Casimir bounds for Fe₆ as a ring of 5 with one edge capped

All 6 sites are Fe³⁺ (s = 5/2). H = Σ J Sᵢ·Sⱼ over 7 bonds (model values, cm⁻¹):
J = 50 on 1–2, 1–5, 2–3, 3–4, 4–5
J = 10 on 1–6, 2–6
Bound E₀, the lowest of its 46,656 energies, by splitting H into solvable pieces.

Bounds are rounded outwards (lower ones down, upper ones up). Gaps, the slack and its shares come from the printed numbers.

If H is a sum of pieces, E₀ is at least the sum of their lowest eigenvalues. S(A) sums the spins on the sites A, so S(A)² = Σ s(s+1) + 2Σ Sᵢ·Sⱼ. Two such spins of sizes a and b, coupled to c (written a ⊗ b → c), have S(A)·S(B) = [c(c+1) − a(a+1) − b(b+1)]/2. Images are under (1 2)(3 5).

Minimizing each bond, E₀ ≥ −5×50×(5/2)×(5/2 + 1) − 2×10×(5/2)×(5/2 + 1) = −2362.5. That would need S₁·S(2,5,6) = −3×8.75 = −26.25, below its minimum −21.25.

A star is a site with some of its neighbours. A linear program shares the couplings among stars:
  10 S₁·S(2,5,6) ≥ −10×(5/2)×(15/2 + 1) = −212.5; likewise S₂·S(1,3,6)
  15 S₁·S(2,5) ≥ −15×(5/2)×(5 + 1) = −225; likewise S₂·S(1,3)
  25 S₃·S(2,4) ≥ −25×(5/2)×(5 + 1) = −375; likewise S₅·S(1,4)
  25 S₄·S(3,5) ≥ −25×(5/2)×(5 + 1) = −375
Pairs in several pieces get their full J: 2×15 + 2×10 = 50 on 1–2; 25 + 15 + 10 = 50 on 1–5; 2×25 = 50 on 3–4 (and pairs equivalent by symmetry). So E₀ ≥ −2×212.5 − 2×225 − 2×375 − 375 = −2000. No weights do better: ⟨Sᵢ·Sⱼ⟩ = −7.5 on 1–2, 1–5, 2–3, 3–4, 4–5; −6.25 on 1–6, 2–6 obeys all such inequalities at this energy. But it makes S(1,2,6)² = 26.25 + 2×(−7.5 − 2×6.25) = −13.75, below its minimum 0.75.

Adding triangles:
  20 S₁·S(2,5) ≥ −20×(5/2)×(5 + 1) = −300; likewise S₂·S(1,3)
  5 S(1,2,6)² ≥ 5×(1/2)×(3/2) = 3.75
  30 S₃·S(2,4) ≥ −30×(5/2)×(5 + 1) = −450; likewise S₅·S(1,4)
  20 S₄·S(3,5) ≥ −20×(5/2)×(5 + 1) = −300
Pairs in several pieces get their full J: 2×20 + 10 = 50 on 1–2; 30 + 20 = 50 on 1–5, 3–4 (and pairs equivalent by symmetry). Subtract the squares' s(s+1) terms, 15×8.75 = 131.25. So E₀ ≥ −2×300 + 3.75 − 2×450 − 300 − 131.25 = −1927.5.

S(A)², S(B)² and S(A)·S(B) commute, so mixed pieces are solvable too, bonded or not:
  10 S(1,2)·S(3,5,6) + 14.2 S(1,2)² + 1.3 S(3,5,6)² is least at 2 ⊗ 15/2 → 11/2: 10×(−17) + 14.2×6 + 1.3×63.75 = −1.925
  7.1 S(1…5)² ≥ 7.1×(1/2)×(3/2) = 5.325
  −15.2 S₁·S(3,4) + 9.5 S(3,4)² is least at 5/2 ⊗ 2 → 9/2: −15.2×5 + 9.5×6 = −19 [2 images]
  −9 S₃·S(1,5) + 4.5 S(1,5)² is least at 5/2 ⊗ 2 → 9/2: −9×5 + 4.5×6 = −18 [2 images]
  16.8 S₃·S(2,4) + 4.2 S(2,4)² is least at 5/2 ⊗ 5 → 5/2: 16.8×(−15) + 4.2×30 = −126 [2 images]
  −7.4 S₄·S(1,2) + 3.7 S(1,2)² is least at 5/2 ⊗ 2 → 9/2: −7.4×5 + 3.7×6 = −14.8
  −2.6 S₆·S(3,5) + 0.6 S(3,5)² is least at 5/2 ⊗ 5 → 15/2: −2.6×12.5 + 0.6×30 = −14.5
Pairs in several pieces get their full J: 28.4 + 14.2 + 7.4 = 50 on 1–2; 14.2 + 10 − 9 − 15.2 = 0 on 1–3; 14.2 + 8.4 − 7.4 − 15.2 = 0 on 1–4; 16.8 + 14.2 + 10 + 9 = 50 on 1–5; 19 + 16.8 + 14.2 = 50 on 3–4; 14.2 + 2.6 + 1.2 − 2×9 = 0 on 3–5; 2.6 − 2.6 = 0 on 3–6 (and pairs equivalent by symmetry). Subtract the squares' s(s+1) terms, 149.2×8.75 = 1305.5. So E₀ ≥ −1.925 + 5.325 − 2×19 − 2×18 − 2×126 − 14.8 − 14.5 − 1305.5 = −1657.4.

Any state's mean energy bounds E₀ from above. A collinear state with 3, 5, 6 down frustrates 1–2 and gives −4×312.5 − 2×62.5 + 312.5 = −1062.5. In a coupled state Sᵢ acts as gᵢS(A) (projection theorem), with g = 1 at first. Joining A to B adds the energy K times the product S(A)·S(B), where K = Σ J gᵢgⱼ over the bonds between them:
  Align S(2,4) to 5: g = 1/2.
  S(2,4) with S₃, 5 ⊗ 5/2 → 5/2: product (8.75 − 30 − 8.75)/2 = −15, K = 2×50×(1/2) = 50, energy −750; g scales by (30 − 15)/8.75 = 12/7 and −5/7.
  S₁ with S(2,3,4), 5/2 ⊗ 5/2 → 3: product (12 − 8.75 − 8.75)/2 = −2.75, K = 50×(6/7) = 300/7, energy −825/7; g scales by 1/2 and 1/2.
  S(1,2,3,4) with S₅, 3 ⊗ 5/2 → 1/2: product (0.75 − 12 − 8.75)/2 = −10, K = 50×(1/2) + 50×(3/7) = 325/7, energy −3250/7; g scales by (12 − 10)/0.75 = 8/3 and −5/3.
  S(1…5) with S₆, 1/2 ⊗ 5/2 → 2: product (6 − 0.75 − 8.75)/2 = −1.75, K = 10×(4/3) + 10×(8/7) = 520/21, energy −130/3.
So E₀ ≤ −750 − 825/7 − 3250/7 − 130/3 = −28885/21, with S = 2.

method | certified E₀ | relative gap to −1592.2
7 bonds | ≥ −2362.5 | 48%
+ 12 stars | ≥ −2000.0 | 26%
+ 1 triangle | ≥ −1927.5 | 21%
10 pieces as above | ≥ −1657.4 | 4.1%
best mixed pieces found (<0.1 s) | ≥ −1653.0 | 3.8%
SDP, ⟨O†O⟩ ≥ 0 for O linear in the spins (9 moments, <0.1 s) | ≥ −1831.7 | 15%
SDP, O quadratic (75 moments, <0.1 s) | ≥ −1602.9 | 0.67%
collinear | ≤ −1062.5 | 33%
coupled | ≤ −1375.4 | 14%
diagonalization (blocks ≤ 609, 0.3 s) | −1592.3 to −1592.2 | 0

Uncertified ⟨Sᵢ·Sⱼ⟩, averaged over images, in the ground state (coupled state in brackets): −5.09 (−2.36) on 1–2, −6.67 (−6.25) on 1–5, −2.37 (−2.17) on 1–6, −6.23 (−5.89) on 3–4. The last split's slack, −1592.2 + 1657.4 = 65.2, divides among its pieces by how far their means in that state (from unrounded correlations) exceed their minima:
piece | mean | minimum | share with images
−15.2 S₁·S(3,4) + 9.5 S(3,4)² | −9 | −19 | 31%
−9 S₃·S(1,5) + 4.5 S(1,5)² | −10.3 | −18 | 24%
16.8 S₃·S(2,4) + 4.2 S(2,4)² | −121.6 | −126 | 13%
10 S(1,2)·S(3,5,6) + 14.2 S(1,2)² + 1.3 S(3,5,6)² | 6.2 | −1.925 | 12%
−2.6 S₆·S(3,5) + 0.6 S(3,5)² | −7.4 | −14.5 | 11%
−7.4 S₄·S(1,2) + 3.7 S(1,2)² | −11.0 | −14.8 | 6%
7.1 S(1…5)² | 7.4 | 5.325 | 3%

Diagonalization finds S = 2 for the ground state. It puts other total spins, led by 3, above −1571.2, so at least 21 cm⁻¹ higher.